Comparing two shapes by bounds, starting from two C–C π bonds and one C–H σ bond of cis-hex-3-ene-1,5-diyne

cis-hex-3-ene-1,5-diyne (C₆H₄, SMILES C#C/C=C\C#C, with its heavy atoms numbered from the left). It lies in the xy plane. Bond lengths in Å: C5–C6 1.20; C6–H10 1.05. We keep 6 electrons in 6 localized RHF/6-31G orbitals, and freeze the other 34. Filled in the mean field: 1 = σ(C6–H10), 2 = πz(C5–C6), 3 = π(C5–C6). Empty: 4 = πz*(C5–C6), 5 = π*(C5–C6), 6 = σ*(C6–H10).
H = Σ h_pq E_pq + ½ Σ (pq|rs) (E_pq E_rs − δ_qr E_ps), where E_pq = a†_p↑ a_q↑ + a†_p↓ a_q↓. It is defined by these rounded integrals, in millihartree, with h_pq = h_qp and (pq|rs) = (qp|rs) = (rs|pq). Any others are small, and are set to zero.
h11 = −2909, h22 = −2449, h33 = −2472, h44 = −2147, h55 = −2165, h66 = −1899, h16 = −309, h24 = 213, h35 = 211, h36 = 1, h56 = 1
(11|11) = 703, (11|22) = 372, (11|33) = 381, (11|44) = 408, (11|55) = 410, (11|66) = 667, (22|22) = 467, (22|33) = 434, (22|44) = 477, (22|55) = 447, (22|66) = 358, (33|33) = 477, (33|44) = 447, (33|55) = 488, (33|66) = 367, (44|44) = 511, (44|55) = 476, (44|66) = 392, (55|55) = 523, (55|66) = 394, (66|66) = 690
(12|12) = 21, (13|13) = 22, (14|14) = 35, (15|15) = 35, (16|16) = 160, (23|23) = 19, (24|24) = 135, (25|25) = 14, (26|26) = 13, (34|34) = 14, (35|35) = 141, (36|36) = 13, (45|45) = 20, (46|46) = 22, (56|56) = 22
(11|16) = 18, (11|24) = −124, (11|35) = −126, (22|16) = 79, (22|24) = 7, (22|35) = 6, (33|16) = 82, (44|16) = 91, (44|24) = 5, (44|35) = 5, (55|16) = 92, (55|24) = 7, (55|35) = 9, (66|16) = −21, (66|24) = −118, (66|35) = −120
(12|14) = −25, (12|26) = 14, (12|46) = −19, (13|15) = −26, (13|36) = 15, (13|56) = −19, (14|26) = −18, (14|46) = 25, (15|36) = −19, (15|56) = 25, (16|24) = −35, (16|35) = −36, (23|45) = 18, (24|35) = 110, (25|34) = 14, (26|46) = −16, (36|56) = −17

H′ is for the same electrons at another shape. cis-hex-3-ene-1,5-diyne (C₆H₄, SMILES C#C/C=C\C#C, with its heavy atoms numbered from the left), with its C5–C6 bond stretched from 1.20 to 1.60 Å. It lies in the xy plane. Bond lengths in Å: C6–H10 1.05. The orbitals are named as before.
H′ has the same form, plus the constant −546 for the change in the energy of the nuclei and frozen electrons:
h11 = −2848, h22 = −2127, h33 = −2204, h44 = −2069, h55 = −2035, h66 = −1812, h16 = −258, h24 = 243, h35 = 231, h36 = 1
(11|11) = 698, (11|22) = 329, (11|33) = 371, (11|44) = 393, (11|55) = 367, (11|66) = 655, (22|22) = 406, (22|33) = 378, (22|44) = 420, (22|55) = 402, (22|66) = 311, (33|33) = 421, (33|44) = 400, (33|55) = 436, (33|66) = 349, (44|44) = 459, (44|55) = 430, (44|66) = 369, (55|55) = 482, (55|66) = 345, (66|66) = 676
(12|12) = 22, (13|13) = 30, (14|14) = 39, (15|15) = 33, (16|16) = 152, (23|23) = 15, (24|24) = 136, (25|25) = 13, (26|26) = 10, (34|34) = 13, (35|35) = 146, (36|36) = 14, (45|45) = 18, (46|46) = 21, (56|56) = 17
(11|16) = 25, (11|24) = −134, (11|35) = −140, (22|16) = 61, (22|24) = 20, (22|35) = 18, (33|16) = 71, (33|24) = −12, (33|35) = −15, (44|16) = 82, (44|24) = −9, (44|35) = −8, (55|16) = 74, (55|24) = 21, (55|35) = 26, (66|16) = −28, (66|24) = −121, (66|35) = −126
(12|14) = −29, (12|26) = 13, (12|46) = −19, (13|15) = −31, (13|36) = 18, (13|56) = −20, (14|26) = −17, (14|46) = 26, (15|36) = −19, (15|56) = 22, (16|24) = −36, (16|35) = −38, (23|45) = 15, (24|35) = 115, (25|34) = 13, (26|46) = −14, (36|56) = −15

What does the change of shape cost in the lowest singlet level? Bound it from both sides. The answer is for these Hamiltonians, not the real molecule. The exact low levels and their states were computed first, by diagonalization. No proof relies on them, but they were used to pose the problem, and help to choose where to start, which bounds to try or keep and when to stop. A ket such as |22ud00⟩ is the normalized, spin-adapted configuration with those occupations n1, n2, …, where u and d are single electrons that raise and lower the running spin by ½ (Condon–Shortley phases, creators in orbital order). Numbers are shown rounded, so 0.00 need not be exactly zero, and bounds are rounded outwards. Any number whose inputs aren't all shown comes from unrounded values, and a list of the lowest or largest may stop within a tie.

Setting up
E₁ ≤ E₂ ≤ … are the levels of H on the 175 singlet configurations of 6 electrons.
Measure energies from ⟨222000|H|222000⟩ = 2h11 + 2h22 + 2h33 + (11|11) + (22|22) + (33|33) + 4(11|22) + 4(11|33) + 4(22|33) − 2(12|12) − 2(13|13) − 2(23|23) = −2·2909 − 2·2449 − 2·2472 + 703 + 467 + 477 + 4·372 + 4·381 + 4·434 − 2·21 − 2·22 − 2·19 = −9389. The mean field of |222000⟩, F_pq = h_pq + Σ_r n_r [(pq|rr) − ½(pr|rq)], has F11 = −743, F22 = −410, F33 = −406, F44 = 333, F55 = 335 and F66 = 699, with the rest at most 3 in size.
The lowest diagonal energies:
  |222000⟩ at 0
  ⟨22ud00|H|22ud00⟩ = F44 − F33 − (33|44) + 2(34|34) = 333 + 406 − 447 + 2·14 = 320 (π → πz*)
  ⟨2u20d0|H|2u20d0⟩ = F55 − F22 − (22|55) + 2(25|25) = 335 + 410 − 447 + 2·14 = 326 (πz → π*)
  |22u0d0⟩ at 535, |2u2d00⟩ at 536
E′₁ ≤ E′₂ ≤ … are the levels of H′ on the 175 singlet configurations of 6 electrons. In the working for a level of H′, every H and integral refers to H′. The mean field of |222000⟩ in H′ has F11 = −802, F22 = −344, F33 = −330, F44 = 169, F55 = 183 and F66 = 642, with the rest at most 3 in size.
The lowest diagonal energies:
  |222000⟩ at 188
  ⟨22ud00|H′|22ud00⟩ = 188 + F44 − F33 − (33|44) + 2(34|34) = 188 + 169 + 330 − 400 + 2·13 = 313 (π → πz*)
  ⟨2u20d0|H′|2u20d0⟩ = 188 + F55 − F22 − (22|55) + 2(25|25) = 188 + 183 + 344 − 402 + 2·13 = 339 (πz → π*)
  |220200⟩ at 492

Second-order estimates
A configuration with coupling r that lies Δ higher should lower a state by the gain √(Δ²/4 + r²) − Δ/2 ≈ r²/Δ. Summed gains give estimates but prove nothing:
  E₁ from |222000⟩: 0 − 28 for |2uudd0⟩ (r = −166, Δ = 952) − 24 for |220020⟩ (r = 141, Δ = 812) − 21.5 for |202200⟩ (r = 135, Δ = 826) − 41.7 for the rest = −115
  E′₁ from |222000⟩: 188 − 48 for |2uudd0⟩ (r = −177, Δ = 605) − 41 for |220020⟩ (r = 146, Δ = 477) − 41 for |2udud0⟩ (r = −128, Δ = 363) − 57 for the rest = 1

A lower bound on E′₂
Bounds on E′₂, E′₃, E′₄ and E′₅ were sought with six model spaces from a greedy search, and the one below was picked for a wide gap, favouring fewer states to follow. Gershgorin's theorem, with positive weights w, comes from a square (w_g c_f ± w_f c_g)² in the amplitudes of each two coupled configurations. Outside a chosen model space, it puts H above the diagonal matrix G_f = H_ff − R_f/w_f, with R_f = Σ |H_fg| w_g over the others outside. If the model space has m configurations, then by min-max level m + 1 is at least the lowest row G_f.
Take |222000⟩, |22u0d0⟩, |2uudd0⟩ and |2u2d00⟩ as the model space. To reach a target t, start at w = 1 and keep raising each weight to the first whole number above R_f/(H_ff − t).
Take the target t = 210, the best for the fold below of ten that were tried, each raised by bisection as far as limited weights allow. 36 rows fall short, the worst needing 508/103 = 4.9 for |22ud00⟩, 488/129 = 3.8 for |2u20d0⟩ and 759/341 = 2.2 for |2udud0⟩. The weights settle at 8 for |22ud00⟩ and |u220d0⟩; 7 for |2udud0⟩, |u22d00⟩ and |2u200d⟩; 2 to 6 for 93 more; 1 elsewhere. For example:
  |22ud00⟩: 313 − (89·3 to |2u02d0⟩ + 152 to |02ud02⟩ + 362 to 15 others)/8 = 215
  |u220d0⟩: 872 − (200·6 to |u2d020⟩ + 154·6 to |uu2dd0⟩ + 2841 to 16 others)/8 = 251
Let i and j run over a model space, and on the span of the other configurations let H be at least a diagonal matrix with entries b_f > e. Completing the square in their amplitudes folds them into the effective Hamiltonian M_ij = H_ij − Σ_f H_if H_fj/(b_f − e) (Löwdin's partitioning). As H − e has no more negative eigenvalues than M − e, and M falls as e rises, level k is at least the lesser of e and M's k-th eigenvalue.
Fold into |222000⟩, |22u0d0⟩, |2uudd0⟩ and |2u2d00⟩, with b_f = G_f and e = 90. This e is a round value near the best one, which was found numerically. The largest terms:
  |220020⟩: couplings 146, 62, −199, 0; H_ff = 665, b_f − e = 149
  |2udud0⟩: couplings −128, −23, 222, 16; H_ff = 551, b_f − e = 129
  |2u0d20⟩: couplings 0, 217, −22, 146; H_ff = 1035, b_f − e = 201
  |202200⟩: couplings 136, 0, −199, −41; H_ff = 671, b_f − e = 147
  |20u2d0⟩: couplings 0, 136, −4.9, 217; H_ff = 1045, b_f − e = 314
  |200220⟩: couplings 0, 0, −177, 0; H_ff = 1158, b_f − e = 279
Then:
  M11 = 188 − 146²/149 − 128²/129 − 136²/147 − … = −272
  M22 = 557 − 217²/201 − 136²/314 − 152²/729 − … = 149
  M33 = 793 − 222²/129 − 199²/147 − 199²/149 − … = −384
  M44 = 553 − 217²/314 − 146²/201 − 152²/920 − … = 211
  M13 = −177 + 128·222/129 + 146·199/149 + 136·199/147 + … = 434
M's lower triangle:
  |222000⟩: −272
  |22u0d0⟩: −81, 149.4
  |2uudd0⟩: 434.5, 105.5, −384
  |2u2d00⟩: 55.5, −64, −41, 211
Its eigenvalues are −788, 96.5, 128 and 268. So E′₂ ≥ 90.

A trial state for E′₁
Let ψ be the normalized lowest state in a trial space of selected configurations, with the mean μ (an upper bound), the residual r = (H − μ)ψ and the variance σ² = |r|². Select |222000⟩, |22u0d0⟩, |2uudd0⟩ and |2u2d00⟩. Their matrix's lower triangle:
  |222000⟩: 188
  |22u0d0⟩: 4.2, 557
  |2uudd0⟩: −176.67, −40.4, 793
  |2u2d00⟩: 0, 215, 28, 553
Then μ = 139.703 and σ² = 53200. Here ψ = 0.96|222000⟩ + 0.26|2uudd0⟩ − 0.04|2u2d00⟩ + 0.03|22u0d0⟩. If the first level is E and the second is at least β > μ, then ⟨(H − E)(H − β)⟩ ≥ 0 gives Temple's bound E ≥ μ − σ²/(β − μ), whose last term is the loss. With β = 90, which isn't above μ, there's no bound yet. Each addition cancels its share of σ², but brings new residuals.
Candidates to add:
  |220020⟩ (π² → π*²): r = 0.963·146 − 0.264·199 + 0.034·62 = 90, Δ = 525, gain 15, share 15%
  |2udud0⟩ (πz π → πz* π*): r = −0.963·128 + 0.264·222 − 0.034·23 − 0.036·16 = −66, Δ = 411, gain 10, share 8%
  |202200⟩ (πz² → πz*²): r = 0.963·136 − 0.264·199 + 0.036·41 = 80, Δ = 531, gain 12, share 12%
  |200220⟩: r = −0.264·177 = −46.7, Δ = 1018, gain 2.1, share 4%
  |u2d0ud⟩: r = 0.963·57 − 0.264·31 − 0.034·4.9 = 46.5, Δ = 1134, gain 1.9, share 4%
  |ud2u0d⟩: r = 0.963·53 − 0.26·33 + 0.036·24 = 43, Δ = 1136, gain 1.6, share 3.5%
  |022002⟩ (σ² → σ*²): r = 0.963·152 = 146, Δ = 1994, gain 11, share 40%
  |0uudd2⟩: r = 0.26·152 = 40, Δ = 2593, gain 0.62, share 3%
Add all but |ud2u0d⟩ and |0uudd2⟩, the best six of these for the window. Then μ = 75.6 and σ² = 11200. With β = 90, E′₁ ≥ 75.602 − 11200/14.4 = −703.

A lower bound on E₂
Bounds on E₂, E₃, E₄ and E₅ were sought with four model spaces from a greedy search, and the one below was picked for a wide gap, favouring fewer states to follow.
Take |222000⟩ as the model space. Equal weights give:
  |22ud00⟩: 320 − (160 to |02ud02⟩ + 82 to |2u02d0⟩ + 39 to |u20dud⟩ + 214 to 14 others) = −175
  |2u20d0⟩: 326 − (160 to |0u20d2⟩ + 82 to |20ud20⟩ + 44 to |uud02d⟩ + 188 to 15 others) = −148
  |22u0d0⟩: 535 − (206 to |2u0d20⟩ + 202 to |2u2d00⟩ + 160 to |02u0d2⟩ + 506 to 19 others) = −539
  |2u2d00⟩: 536 − (206 to |20u2d0⟩ + 202 to |22u0d0⟩ + 160 to |0u2d02⟩ + 510.5 to 19 others) = −542.5
The other 170 rows are at least −446. So E₂ ≥ −543. No weights can lift every row above a configuration's second-order energy, the lowest root of t = H_ff − Σ H_fg²/(H_gg − t), since each neighbour g needs w_g ≥ |H_fg| w_f/(H_gg − t). The lowest root, for |2u2d00⟩, is t = 536 − 202²/(535 − t) − 206²/(1382 − t) − 141²/(1369 − t) − … = 290. The true limit for weights is 156 (computed), the lowest level outside the model space if every coupling is made negative.
Take the target t = 80, which bisection finds to be the highest multiple of 20 that weights of up to 10 reach. 17 rows fall short, the worst needing 495/240 = 2.1 for |22ud00⟩, 1074/455 = 2.4 for |22u0d0⟩ and 1078/456 = 2.4 for |2u2d00⟩. The weights settle at 10 for |22u0d0⟩ and |2u2d00⟩; 4 for |2udud0⟩, |2uudd0⟩, |2u0d20⟩ and |20u2d0⟩; 2 to 3 for 47 more; 1 elsewhere. For example:
  |22u0d0⟩: 535 − (202·10 to |2u2d00⟩ + 206·4 to |2u0d20⟩ + 1570.5 to 20 others)/10 = 94
  |2u2d00⟩: 536 − (202·10 to |22u0d0⟩ + 206·4 to |20u2d0⟩ + 1590 to 20 others)/10 = 93
So E₂ ≥ 80.

A trial state for E₁
Select |222000⟩. Then μ = 0.0 and σ² = 118000. With β = 80, E₁ ≥ 0.0 − 117524/80 = −1470. From here, aim for a window of at most 1 on E′₁ − E₁.
Candidates to add:
  |220020⟩ (π² → π*²): r = 141, Δ = 812, gain 24, share 17%
  |2uudd0⟩ (πz π → πz* π*): r = −166.3, Δ = 952, gain 28, share 23.5%
  |2udud0⟩: r = −124, Δ = 726, gain 21, share 13%
  |202200⟩ (πz² → πz*²): r = 135, Δ = 826, gain 22, share 16%
  |u2d0ud⟩: r = 55, Δ = 1244.5, gain 2.4, share 3%
  |ud2u0d⟩: r = 53, Δ = 1253.5, gain 2.2, share 2%
  |022002⟩ (σ² → σ*²): r = 160, Δ = 1929, gain 13, share 22%
This step's goal is to bring the window on E₁ below 0.46. Steps of up to six configurations were tried, but the best of each size falls short of that, so settle for a smaller one. Add all but |u2d0ud⟩ and |ud2u0d⟩, the best five of these for the window. Then μ = −76.1 and σ² = 15200. So E₁ ≥ −76.1 − 15200/156 = −174.

Now E′₁ − E₁ lies in [−626.9, 249.7], whose width has 778.7 from E′₁ and 97.9 from E₁.

Improving the trial state for E′₁
Candidates to add:
  |ud2u0d⟩: r = 46, Δ = 1200, gain 1.8, share 19%
  |u0d2ud⟩: r = −22, Δ = 1680, gain 0.29, share 4%
  |022200⟩: r = 28.8, Δ = 1717, gain 0.48, share 7%
  |022020⟩: r = 27, Δ = 1860, gain 0.39, share 7%
  |020022⟩: r = −42.9, Δ = 2535, gain 0.73, share 16%
  |0uudd2⟩: r = 27.6, Δ = 2657, gain 0.29, share 7%
  |0udud2⟩: r = 35, Δ = 2415, gain 0.51, share 11%
  |002202⟩: r = −37, Δ = 2529, gain 0.54, share 12%
This step's goal is to bring the window on E′₁ below 0.46. Steps of up to six configurations were tried, but the best of each size falls short of that. Add all but |022020⟩ and |0uudd2⟩, the best six of these for the window. Then μ = 71.1 and σ² = 3530. So E′₁ ≥ 71.1 − 3530/18.9 = −116. Choosing by gain gives μ = 71.1, σ² = 3640, E′₁ ≥ −122. Choosing by share gives μ = 71.3, σ² = 3910, E′₁ ≥ −138.
The largest |r| are 27 on |022020⟩, 25 on |ud0u2d⟩ and 20 on |000222⟩. Totals above each cut:
  above 20: three configurations, gain 0.90, share 50%
  above 10: eight configurations, gain 1.9, share 76%
  above 5: 21 configurations, gain 2.3, share 97%
  above 3: 27 configurations, gain 2.3, share 99.5%
This step's goal is to bring the window on E′₁ below 0.46. Of the cuts on |r| that were tried (20, 10, 5, 3, 2 and 1), take the highest that meets the goal. Add all above 1, and then any whose new residuals are above it, which takes the trial space from 16 to 53 configurations. Then μ = 68.583 and σ² = 3.28. So E′₁ ≥ 68.583 − 3.28/21.4 = 68.429.

Now E′₁ − E₁ lies in [144.529, 242.583], whose width has 0.154 from E′₁ and 97.9 from E₁.

Improving the trial state for E₁
Candidates to add:
  |200220⟩: r = −0.13·135 − 0.12·141 − 0.090·166 − 0.10·124 = −62, Δ = 1756, gain 2.2, share 25%
  |u2d0ud⟩: r = 0.972·55 − 0.090·30 + 0.13·2 + 0.10·1.5 + … = 51, Δ = 1321, gain 2.0, share 17%
  |ud2u0d⟩: r = 0.972·53 − 0.090·31 + 0.12·3 + 0.078·3 + … = 49, Δ = 1330, gain 1.8, share 16%
  |022200⟩: r = 0.972·35 − 0.12·21 − 0.078·22 = 29.8, Δ = 1880, gain 0.47, share 6%
  |022020⟩: r = 0.972·35 − 0.126·22 − 0.078·22 = 29.5, Δ = 1888, gain 0.46, share 6%
  |020022⟩: r = −0.126·160 − 0.078·141 = −31, Δ = 2817, gain 0.34, share 6%
  |0uudd2⟩: r = 0.090·160 + 0.078·166 = 27, Δ = 2958, gain 0.25, share 5%
  |0udud2⟩: r = 0.1036·160 + 0.078·124 = 26.2, Δ = 2732, gain 0.25, share 4.5%
  |002202⟩: r = −0.118·160 − 0.078·135 = −29, Δ = 2833, gain 0.30, share 6%
This step's goal is to bring the window on E₁ below 0.78. Steps of up to six configurations were tried, but the best of each size falls short of that. The step taken has one more, so as not to split a near-tie in the estimates. Add all but |0uudd2⟩ and |0udud2⟩, the best seven of these for the window. Then μ = −83.8 and σ² = 3180. So E₁ ≥ −83.77 − 3180/164 = −103.2.
The largest |r| are 27 on |0udud2⟩, 24 on |0uudd2⟩ and 19 on |ud0u2d⟩. Totals above each cut:
  above 20: two configurations, gain 0.46, share 41%
  above 10: six configurations, gain 1.2, share 74%
  above 5: 17 configurations, gain 1.6, share 98%
  above 2: 24 configurations, gain 1.6, share 99.4%
This step's goal is to bring the window on E₁ below 0.78. Of the cuts on |r| that were tried (20, 10, 5 and 3), take the highest that meets the goal. Add all above 3, and then any whose new residuals are above it, which takes the trial space from 13 to 37 configurations. Then μ = −85.338 and σ² = 26.6. So E₁ ≥ −85.3377 − 26.6/165 = −85.499.

Result
E′₁ lies in [68.429, 68.583] and E₁ lies in [−85.499, −85.337]. So the change in energy, E′₁ − E₁, is between 68.429 + 85.337 = 153.766 and 68.583 + 85.499 = 154.082, or in [403.7, 404.6] kJ/mol. Diagonalization gives E′₁ − E₁ = 153.933 (computed). The diagonal energies of |222000⟩ in H′ and |222000⟩ in H alone give 188, which is too high by at least 33.